Adsorbed layer on the stuffed kagome lattice, with V₁, V₁′, W₁, W₂, ε_A and ε_B

The infinite stuffed kagome lattice consists of the integer points (x, y), of type A where x and y are both even and B elsewhere, with metric R² = x² + xy + y². Each site has an occupation n = 0 or 1, and H = Σ V nᵢnⱼ + Σ W nᵢnⱼnₖ, counting each pair once, with couplings labelled by symmetry class. A particle also costs ε_A on type A and ε_B on type B. The particles model adatoms on the top (A) and bridge (B) sites of a close-packed layer, ignoring any lower symmetry of the substrate. W₁ acts on every image of the equilateral triangle (0,0), (1,0), (0,1) (3/2 per site). W₂ acts on every image of the equilateral triangle (1,0), (0,1), (1,1) (1/2 per site).

class | R² | example | pairs per site
1 | 1 | (0,0) to (1,0), A–B | 3/2
1′ | 1 | (1,0) to (0,1), B–B | 3/2

Bound the least energy per site E₀ at each coverage θ from 0 to 1, for (V₁, V₁′, W₁, W₂, ε_A, ε_B) = (4, 1, −2, 1, 1, 0), (10, 7, −3, −1, 0, 8), (4, 3, −1, 2, 0, 2), (4, 4, −1, 1, 3, 0) and (5, 4, 2, 1, 0, 2).

With spatial averages θ = ⟨n⟩, P = ⟨nᵢnⱼ⟩ and T = ⟨nᵢnⱼnₖ⟩, the energy per site is E = (3/2)V₁P₁ + (3/2)V₁′P₁′ + (3/2)W₁T₁ + (1/2)W₂T₂ + (1/4)ε_A θ_A + (3/4)ε_B θ_B. An inequality that holds in every state of a small cluster can be averaged over all the cluster's symmetry images. That makes it a linear constraint on these moments in any configuration, periodic or not. Below, a, b, c, … are the values on a cluster's sites, in order, and brackets give the classes of their pairs. Coexisting domains of two structures attain the chord between their points (θ, E). Kanamori's method proves a chord to be E₀ by writing E minus the chord as a sum of nonnegative terms. Overall θ = (θ_A + 3θ_B)/4.

For (4, 1, −2, 1, 1, 0), E = (1/4)θ_A + 6P₁ + (3/2)P₁′ − 3T₁ + (1/2)T₂. A search of periodic cells suggests these structures, with moments (θ_A, θ_B, P₁, P₁′, T₁, T₂):
I: the empty lattice; (0, 0, 0, 0, 0, 0); θ = 0, E = 0
II: particles only at (0,1), with periods (2,0), (0,2) (4-site cell); (0, 1/3, 0, 0, 0, 0); θ = 1/4, E = 0
III: particles only where x − y ≡ 0 mod 3 (12-site √3×√3 cell); (1/3, 1/3, 0, 0, 0, 0); θ = 1/3, E = 1/12
IV: particles only where x + y ≡ 1 mod 2 (4-site cell); (0, 2/3, 0, 1/3, 0, 0); θ = 1/2, E = 1/2
V: vacancies on type A and particles on type B; (0, 1, 0, 1, 0, 1); θ = 3/4, E = 2
VI: the full lattice; (1, 1, 1, 1, 1, 1); θ = 1, E = 21/4

On the equilateral triangle a (0,0), b (1,0), c (0,1) [types ABB; ab, ac in class 1; abc in T₁], ⟨ab(1−c) + ac(1−b)⟩ = 2P₁ − 2T₁, so L₁ = P₁ − T₁ ≥ 0.
Chord I–II is exact, as E = 3L₁ + (1/4)θ_A + 3P₁ + (3/2)P₁′ + (1/2)T₂ ≥ 0.
On the equilateral triangle a (1,0), b (0,1), c (1,1) [types BBB; all pairs in class 1′], the integer N = a+b+c has ⟨N⟩ = 3θ_B and ⟨N²⟩ = 3θ_B + 6P₁′, so (N−1)(N−2) ≥ 0 gives L₂ = 1 − 3θ_B + 3P₁′ ≥ 0.
Chord II–III is exact, as E − (θ − 1/4) = 3L₁ + (1/4)L₂ + 3P₁ + (3/4)P₁′ + (1/2)T₂ ≥ 0.
On (0,0), (1,0), (0,1) [types ABB; ab, ac in class 1; bc in 1′], (a+b+c−1)(a+b+c−2) ≥ 0 gives L₃ = 1 − θ_A − 2θ_B + 2P₁ + P₁′ ≥ 0.
Chord III–IV is exact, as E − ((5/2)θ − 3/4) = 3L₁ + (3/8)L₂ + (3/8)L₃ + (9/4)P₁ + (1/2)T₂ ≥ 0.
On (1,0), (0,1) [types BB; in class 1′], L₄ = ⟨(1−a)(1−b)⟩ = 1 − 2θ_B + P₁′ ≥ 0.
On (1,0), (0,1), (1,1) [types BBB; all pairs in class 1′; abc in T₂], ⟨a(1−b)(1−c) + b(1−a)(1−c) + c(1−a)(1−b)⟩ = 3θ_B − 6P₁′ + 3T₂, so L₅ = θ_B − 2P₁′ + T₂ ≥ 0.
Chord IV–V is exact, as E − (6θ − 5/2) = 3L₁ + (3/2)L₃ + L₄ + (1/2)L₅ + (1/4)θ_A ≥ 0.
On (0,0), (1,0) [types AB; in class 1], L₆ = ⟨(1−a)(1−b)⟩ = 1 − θ_A − θ_B + P₁ ≥ 0.
Chord V–VI is exact, as E − (13θ − 31/4) = 3L₁ + (5/2)L₄ + (1/2)L₅ + 3L₆ + (9/4)(1 − θ_B) ≥ 0.

So at chemical potential μ the ground state has θ = 1/4 for 0 < μ < 1, θ = 1/3 for 1 < μ < 5/2, θ = 1/2 for 5/2 < μ < 6 and θ = 3/4 for 6 < μ < 13. A linear program at fixed θ also bounds E₀, starting from the range that the one-site moments leave each term alone (Fréchet's inequalities). The table gives its bound at the θ of II, III, IV and V as larger clusters are admitted, and the worst gap there, relative to the 173/128 by which V beats a random arrangement with the same θ, which has E = 429/128.

θ | 1/4 | 1/3 | 1/2 | 3/4 | gap
each term alone (Fréchet) | −11/16 | −11/12 | −11/8 | 29/16 | 139%
plus L on ≤ 3 sites | 0 | 1/12 | 1/2 | 2 | 0

For (10, 7, −3, −1, 0, 8), E = 6θ_B + 15P₁ + (21/2)P₁′ − (9/2)T₁ − (1/2)T₂. The candidates are:
I: θ = 0, E = 0
VII: particles on type A and vacancies on type B; (1, 0, 0, 0, 0, 0); θ = 1/4, E = 0
III: θ = 1/3, E = 2
VIII: particles only where x + y ≡ 0 mod 2 (4-site cell); (1, 1/3, 1/3, 0, 0, 0); θ = 1/2, E = 7
IX: vacancies only where x − y ≡ 0 mod 3 (12-site √3×√3 cell); (2/3, 2/3, 1/3, 1/3, 0, 0); θ = 2/3, E = 25/2
VI: θ = 1, E = 53/2

On the sites of L₅, ⟨ab(1−c) + ac(1−b) + bc(1−a)⟩ = 3P₁′ − 3T₂, so L₇ = P₁′ − T₂ ≥ 0.
Chord I–VII is exact, as E = (9/2)L₁ + (1/2)L₇ + 6θ_B + (21/2)P₁ + 10P₁′ ≥ 0.
On (0,0), (1,0), (0,1) [types ABB; ab, ac in 1; bc in 1′; abc in T₁], L₈ = ⟨(1−a)(1−b)(1−c)⟩ = 1 − θ_A − 2θ_B + 2P₁ + P₁′ − T₁ ≥ 0.
Chord VII–III is exact, as E − (24θ − 6) = 3L₁ + (9/2)L₃ + (1/2)L₇ + (3/2)L₈ + 4P₁′ ≥ 0.
Chord III–VIII is exact, as E − (30θ − 8) = (1/2)L₂ + 3L₃ + (1/2)L₇ + (9/2)L₈ + P₁′ ≥ 0.
On the sites of L₅, L₉ = ⟨(1−a)(1−b)(1−c)⟩ = 1 − 3θ_B + 3P₁′ − T₂ ≥ 0.
Chord VIII–IX is exact, as E − (33θ − 19/2) = (3/4)L₂ + (9/4)L₃ + (3/2)L₆ + (9/2)L₈ + (1/2)L₉ ≥ 0.
Chord IX–VI is exact, as E − (42θ − 31/2) = (9/2)L₄ + 6L₆ + (9/2)L₈ + (1/2)L₉ ≥ 0.
So θ = 1/4 for 0 < μ < 24, θ = 1/3 for 24 < μ < 30, θ = 1/2 for 30 < μ < 33 and θ = 2/3 for 33 < μ < 42.

For (4, 3, −1, 2, 0, 2), E = (3/2)θ_B + 6P₁ + (9/2)P₁′ − (3/2)T₁ + T₂. The candidates are:
I: θ = 0, E = 0
VII: θ = 1/4, E = 0
III: θ = 1/3, E = 1/2
IX: θ = 2/3, E = 9/2
X: vacancies only at (1,1), with periods (2,0), (0,2) (4-site cell); (1, 2/3, 2/3, 1/3, 1/3, 0); θ = 3/4, E = 6
VI: θ = 1, E = 23/2

Chord I–VII is exact, as E = (3/2)L₁ + (3/2)θ_B + (9/2)P₁ + (9/2)P₁′ + T₂ ≥ 0.
Chord VII–III is exact, as E − (6θ − 3/2) = (3/2)L₁ + (3/2)L₃ + (3/2)P₁ + 3P₁′ + T₂ ≥ 0.
Chord III–IX is exact, as E − (12θ − 7/2) = (1/2)L₂ + (3/2)L₃ + (3/2)L₈ + T₂ ≥ 0.
Chord IX–X is exact, as E − (18θ − 15/2) = 3L₄ + 3L₆ + (3/2)L₈ + T₂ ≥ 0.
Chord X–VI is exact, as E − (22θ − 21/2) = 5L₄ + L₅ + 3L₆ + (3/2)L₈ + (1 − θ_A) ≥ 0.
So θ = 1/4 for 0 < μ < 6, θ = 1/3 for 6 < μ < 12, θ = 2/3 for 12 < μ < 18 and θ = 3/4 for 18 < μ < 22.

For (4, 4, −1, 1, 3, 0), E = (3/4)θ_A + 6P₁ + 6P₁′ − (3/2)T₁ + (1/2)T₂. The candidates are:
I: θ = 0, E = 0
II: θ = 1/4, E = 0
III: θ = 1/3, E = 1/4
IV: θ = 1/2, E = 2
IX: θ = 2/3, E = 9/2
X: θ = 3/4, E = 25/4
VI: θ = 1, E = 47/4

Chord I–II is exact, as E = (3/2)L₁ + (3/4)θ_A + (9/2)P₁ + 6P₁′ + (1/2)T₂ ≥ 0.
Chord II–III is exact, as E − (3θ − 3/4) = (3/2)L₁ + (3/4)L₂ + (9/2)P₁ + (15/4)P₁′ + (1/2)T₂ ≥ 0.
Chord III–IV is exact, as E − ((21/2)θ − 13/4) = (3/2)L₁ + (11/8)L₂ + (15/8)L₃ + (3/4)P₁ + (1/2)T₂ ≥ 0.
Chord IV–IX is exact, as E − (15θ − 11/2) = (1/4)L₂ + (3/2)L₃ + (9/4)L₄ + (3/2)L₈ + (1/2)T₂ ≥ 0.
Chord IX–X is exact, as E − (21θ − 19/2) = 5L₄ + (1/4)L₅ + 3L₆ + (3/2)L₈ + (1/4)T₂ ≥ 0.
Chord X–VI is exact, as E − (22θ − 41/4) = (11/2)L₄ + (1/2)L₅ + 3L₆ + (3/2)L₈ + (1/4)(1 − θ_A) ≥ 0.
So θ = 1/4 for 0 < μ < 3, θ = 1/3 for 3 < μ < 21/2, θ = 1/2 for 21/2 < μ < 15, θ = 2/3 for 15 < μ < 21 and θ = 3/4 for 21 < μ < 22.

For (5, 4, 2, 1, 0, 2), E = (3/2)θ_B + (15/2)P₁ + 6P₁′ + 3T₁ + (1/2)T₂. The candidates are:
I: θ = 0, E = 0
VII: θ = 1/4, E = 0
III: θ = 1/3, E = 1/2
IX: θ = 2/3, E = 11/2
V: θ = 3/4, E = 8
VI: θ = 1, E = 37/2

Chord I–VII is exact, as E = (3/2)θ_B + (15/2)P₁ + 6P₁′ + 3T₁ + (1/2)T₂ ≥ 0.
Chord VII–III is exact, as E − (6θ − 3/2) = (3/2)L₃ + (9/2)P₁ + (9/2)P₁′ + 3T₁ + (1/2)T₂ ≥ 0.
Chord III–IX is exact, as E − (15θ − 9/2) = (3/4)L₂ + (15/4)L₃ + 3T₁ + (1/2)T₂ ≥ 0.
Chord IX–V is exact, as E − (30θ − 29/2) = 7L₄ + (1/2)L₅ + (15/2)L₆ + 3T₁ ≥ 0.
On the sites of L₈, ⟨b(1−a)(1−c) + c(1−a)(1−b)⟩ = 2θ_B − 2P₁ − 2P₁′ + 2T₁, so L₁₀ = θ_B − P₁ − P₁′ + T₁ ≥ 0.
Chord V–VI is exact, as E − (42θ − 47/2) = 10L₄ + (1/2)L₅ + (21/2)L₆ + 3L₁₀ + 3(1 − θ_B) ≥ 0.
So θ = 1/4 for 0 < μ < 6, θ = 1/3 for 6 < μ < 15, θ = 2/3 for 15 < μ < 30 and θ = 3/4 for 30 < μ < 42.

The searches whose results were kept took 0.5 s.